Exactly solvable pieces for the spin-1 Heisenberg model on the bilayer square-kagome lattice, J = (1, 1, 1/4, 1)

Spins 1 sit on the infinite bilayer square-kagome lattice. Its 2D cell has twelve sites (A1 to A4, B1 to B8), and B4(0,1) is B4 shifted by (0,1) cells. Each cell's 30 bonds form four symmetry classes:
class 1, J₁ = 1: A1–B1, A1–B2, A1–B4(0,1), A1–B5(0,1), A2–B3, A2–B6(0,1), A2–B7, A2–B8(0,1), A3–B1, A3–B2(−1,0), A3–B4, A3–B5(−1,0), A4–B3(−1,0), A4–B6, A4–B7, A4–B8(−1,0) (in a layer, making separate nets)
class 2, J₂ = 1: B1–B2, B1–B4, B2–B5, B3–B7, B3–B8, B4–B5, B6–B7, B6–B8 (in a layer, making squares)
class 3, J₃ = 1/4: A1–A2, A3–A4 (rungs, making dimers)
class 4, J₄ = 1: B1–B7, B2–B3, B4–B6, B5–B8 (rungs, making dimers)
H = Σ J Sᵢ·Sⱼ counts each bond once, with ħ = 1. Bound the ground-state energy per site, e.

Decimal bounds are rounded outwards (lower ones down, upper ones up). Gaps and percentages come from the printed numbers.

Let cₖ be the mean of ⟨S·S⟩ over class k. The classes have 4/3, 2/3, 1/6 and 1/3 bonds per site, so e = (4/3)c₁ + (2/3)c₂ + (1/24)c₃ + (1/3)c₄. An operator inequality on a small piece, averaged over its symmetry copies, constrains c₁, c₂, c₃ and c₄ in any state. Minimizing e under such constraints gives a lower bound. A piece's sites are numbered as listed, and a sum of spins shares its letter with its quantum number.

Single bonds allow −2 ≤ c₁, c₂, c₃, c₄ ≤ 1, so e ≥ −19/4, with the optimum c = (−2, −2, −2, −2).

Stars.
(a) On the four-arm star {A1, B1, B2, B4(0,1), B5(0,1)}, K = S₂+S₃+S₄+S₅ and T = S₁+K give S₁·K = (1/2)T(T+1) − (1/2)K(K+1) − 1, with minimum −5 at (K, T) = (4, 3) (next −4 at (3, 2), then −3 at (2, 1)). Its four bonds of class 1 give 4c₁ ≥ −5, which the last optimum's −8 violates.
(b) On the five-arm star {A1, A2, B1, B2, B4(0,1), B5(0,1)}, K = S₂+…+S₆ and T = S₁+K give S₁·K = (1/2)T(T+1) − (1/2)K(K+1) − 1, with minimum −6 at (K, T) = (5, 4) (next −5 at (4, 3), then −4 at (3, 2)). Its bonds 1–3, 1–4, 1–5, 1–6 (class 1) and 1–2 (class 3) give 4c₁ + c₃ ≥ −6, which the last optimum's −10 violates.
(c) The five-arm star {B1, A1, A3, B2, B4, B7} has the levels of (b). Its bonds 1–2, 1–3 (class 1), 1–4, 1–5 (class 2) and 1–6 (class 4) give 2c₁ + 2c₂ + c₄ ≥ −6, which the last optimum's −10 violates.
By (a), (b) and (c), e = (1/8)(4c₁) + (1/24)(4c₁ + c₃) + (1/3)(2c₁ + 2c₂ + c₄) ≥ −5/8 − 1/4 − 2 = −23/8, now at c = (−5/4, −1, −1, −3/2).

Simplices.
(d) On the triangle {A1, B1, B2}, T = S₁+S₂+S₃ gives S₁·S₂ + S₁·S₃ + S₂·S₃ = (1/2)T(T+1) − 3, with minimum −3 at T = 0 (next −2 at 1, then 0 at 2). Its bonds 1–2, 1–3 (class 1) and 2–3 (class 2) give 2c₁ + c₂ ≥ −3, which the last optimum's −7/2 violates.
The new optimum also rests on a piece of an earlier kind.
(e) The four-arm star {B1, A1, A3, B2, B7} has the levels of (a). Its bonds 1–2, 1–3 (class 1), 1–4 (class 2) and 1–5 (class 4) give 2c₁ + c₂ + c₄ ≥ −5, which the last optimum's −5 just meets.
By (e), (b), (c) and (d), e = (1/4)(2c₁ + c₂ + c₄) + (1/24)(4c₁ + c₃) + (1/12)(2c₁ + 2c₂ + c₄) + (1/4)(2c₁ + c₂) ≥ −5/4 − 1/4 − 1/2 − 3/4 = −11/4, now at c = (−1, −1, −2, −2).

Complete multipartite pieces gain nothing, as c = (−1, −1, −2, −2) still satisfies all 3 inequalities kept for these pieces, which aren't listed here.

Pieces with weighted inner bonds.
(f) On the tailed triangle {B1, B7, A1, B2}, K = S₃+S₄, L = S₂+K and T = S₁+L give 2S₁·L + S₃·S₄ = T(T+1) − L(L+1) + (1/2)K(K+1) − 4, with minimum −7 at (K, L, T) = (1, 2, 1) and (2, 3, 2) (next −6 at (0, 1, 0)). Its bonds 1–3, 3–4 (class 1), 1–4 (class 2) and 1–2 (class 4), counted with their weights, give 3c₁ + 2c₂ + 2c₄ ≥ −7, which the last optimum's −9 violates.
(g) On the 6-site piece {B1, B7, A1, B2, A3, B4}, K = S₃+S₄, L = S₅+S₆, M = S₂+K+L and T = S₁+M give S₁·M + S₅·S₆ + S₃·S₄ = (1/2)T(T+1) − (1/2)M(M+1) + (1/2)L(L+1) + (1/2)K(K+1) − 5, with minimum −6 at (K, L, M, T) = (0, 0, 1, 0), (0, 1, 2, 1) and (1, 1, 3, 2) (next −5), up to swapping like groups of sites. Its bonds 1–3, 1–5, 3–4, 5–6 (class 1), 1–4, 1–6 (class 2) and 1–2 (class 4) give 4c₁ + 2c₂ + c₄ ≥ −6, which the last optimum's −8 violates.
(h) On the 6-site piece {A1, A2, B1, B2, B4(0,1), B5(0,1)}, K = S₃+S₄, L = S₅+S₆, M = S₂+K+L and T = S₁+M give 2S₁·M + S₅·S₆ + S₃·S₄ = T(T+1) − M(M+1) + (1/2)L(L+1) + (1/2)K(K+1) − 6, with minimum −10 at (K, L, M, T) = (1, 1, 3, 2), (1, 2, 4, 3) and (2, 2, 5, 4) (next −9 at (0, 1, 2, 1) and (0, 2, 3, 2)), up to swapping like groups of sites. Its bonds 1–3, 1–4, 1–5, 1–6 (class 1), 3–4, 5–6 (class 2) and 1–2 (class 3), counted with their weights, give 8c₁ + 2c₂ + 2c₃ ≥ −10, which the last optimum's −14 violates.
(i) The 6-site piece {B1, B7, A1, B2, A3, B4} has the levels of (h). Its bonds 1–3, 1–5, 3–4, 5–6 (class 1), 1–4, 1–6 (class 2) and 1–2 (class 4), counted with their weights, give 6c₁ + 4c₂ + 2c₄ ≥ −10, which the last optimum's −14 violates.
By (f), (g), (h) and (i), e = (1/48)(3c₁ + 2c₂ + 2c₄) + (11/48)(4c₁ + 2c₂ + c₄) + (1/48)(8c₁ + 2c₂ + 2c₃) + (1/32)(6c₁ + 4c₂ + 2c₄) ≥ −7/48 − 11/8 − 5/24 − 5/16 = −49/24, now at c = (−1, 0, −1, −2).

Trial states give upper bounds.
Point the spins in a plane, with A1 at 0°, A2 at 180°, A3 at 0°, A4 at 180°, B1 at 120°, B2 at 240°, B3 at 60°, B4 at 240°, B5 at 120°, B6 at 60°, B7 at 300°, B8 at 300° in every cell. Then c₁ = cos 120°, c₂ = cos 120°, c₃ = cos 180° and c₄ = cos 180°, so e ≤ −11/8 = −1.375.
Put A2, A4, B2, B4, B7 and B8 down and A1, A3, B1, B3, B5 and B6 up in every cell. Then 8 of 16, 8 of 8, 2 of 2 and 4 of 4 bonds are antiparallel, so c = (0, −1, −1, −1) and e ≤ −25/24 < −1.0416.
On each antiparallel bond, with i up and j down, now apply exp(−2iθ SˣᵢSʸⱼ), and write s = sin θ, u = cos θ. These gates commute, and a partner of spin S shortens a site's mean spin by u^(2S). Summing 2S over a site's partners gives m = 6 (A1, A2, A3, A4, B1, B5, B7, B8) and 10 (B2, B3, B4, B6). With g = uᵐ⁻¹, a gated bond's ⟨S·S⟩ is multiplied by gᵢgⱼ + s(gᵢ + gⱼ), and any other's by u^(2S) for each partner that its ends don't share:
  c₁ = (1/2)u⁸ − (1/2)u¹⁴ − (1/2)su⁵ − (1/2)su⁹
  c₂ = −u¹⁴ − su⁵ − su⁹
  c₃ = −u¹⁰ − 2su⁵
  c₄ = −(1/2)u¹⁰ − (1/2)u¹⁸ − su⁵ − su⁹
At s = 0.17, c ≈ (−0.11603, −1.12138, −1.17958, −1.12279) and e ≤ −1.3257.
Or isolate the bonds {A1, B1}, {A2, B7}, {A3, B4} and {A4, B6} and the square {B2, B8, B3, B5}, repeated in every cell. Rotation-averaged ground states make all other bonds vanish. On {B2, B8, B3, B5}, K = S₁+S₂, L = S₃+S₄ and T = K+L give K·L = (1/2)T(T+1) − (1/2)L(L+1) − (1/2)K(K+1), with minimum −6 at (K, L, T) = (2, 2, 0). So e ≤ (−4 × 2 − 6)/12 = −7/6 < −1.1666.

Each row keeps the pieces above it, except in the last column. Gaps run from the exact fractions above to the −11/8 of the coplanar state, relative to its magnitude.
pieces added | inequalities kept for these pieces (the strongest for each left side) | e ≥ | gap | e ≥ from these and single bonds
single bonds | 8 | −4.7500 | 245% | −4.7500
stars | 17 | −2.8750 | 109% | −2.8750
simplices | 1 | −2.7500 | 100% | −2.7500
complete multipartite pieces | 3 | −2.7500 | 100% | −4.1875
pieces with weighted inner bonds | 44 | −2.0417 | 48% | −2.0417
The last column also rests on:
  2c₁ + c₃ + c₄ ≥ −6, from equal weights on the square {A1, B3, A2, B2} (opposite corners first)
  2c₂ + 2c₄ ≥ −6, from equal weights on the square {B1, B3, B2, B7} (opposite corners first)
  4c₂ ≥ −6, from equal weights on the square {B1, B5, B2, B4} (opposite corners first)
  for simplices, e = (1/24)c₃ + (1/3)c₄ + (2/3)(2c₁ + c₂) ≥ −1/12 − 2/3 − 2 = −11/4
  for complete multipartite pieces, e = (5/4)c₁ + (1/24)(2c₁ + c₃ + c₄) + (7/48)(2c₂ + 2c₄) + (3/32)(4c₂) ≥ −5/2 − 1/4 − 7/8 − 9/16 = −67/16
Of the inequalities kept in all rows together, 53 aren't printed above, as no bound in the table needs them.

So −2.0417 ≤ e ≤ −1.3750. The coplanar state, with c = (−1/2, −1/2, −1, −1), leaves slack 5/2 in (f), 2 in (g), 3 in (h) and 3 in (i). Multiplied by 1/48, 11/48, 1/48 and 1/32, that is 8%, 69%, 9% and 14% of the gap of 2/3. With e ≤ −11/8, single bonds and the lettered inequalities force −1.250 ≤ c₁ ≤ 0.532.

Varying J₄ alone also uses:
  8c₁ + 2c₂ ≥ −8, from weights 2 (1–2, 1–3, 1–4, 1–5) and 1 (2–3, 4–5) on the bow tie {A1, B1, B2, B4(0,1), B5(0,1)}
  6c₁ + 4c₂ ≥ −8, from weights 2 (1–2, 1–3, 1–4, 1–5) and 1 (2–3, 4–5) on the bow tie {B1, A1, B2, A3, B4}
The bound is then a broken line:
J₄ | optimal c | e ≥
0 to 4/5 | (−4/5, −4/5, −1, −1) | −197/120 − (1/3)J₄
4/5 to 2 | (−1, 0, −1, −2) | −11/8 − (2/3)J₄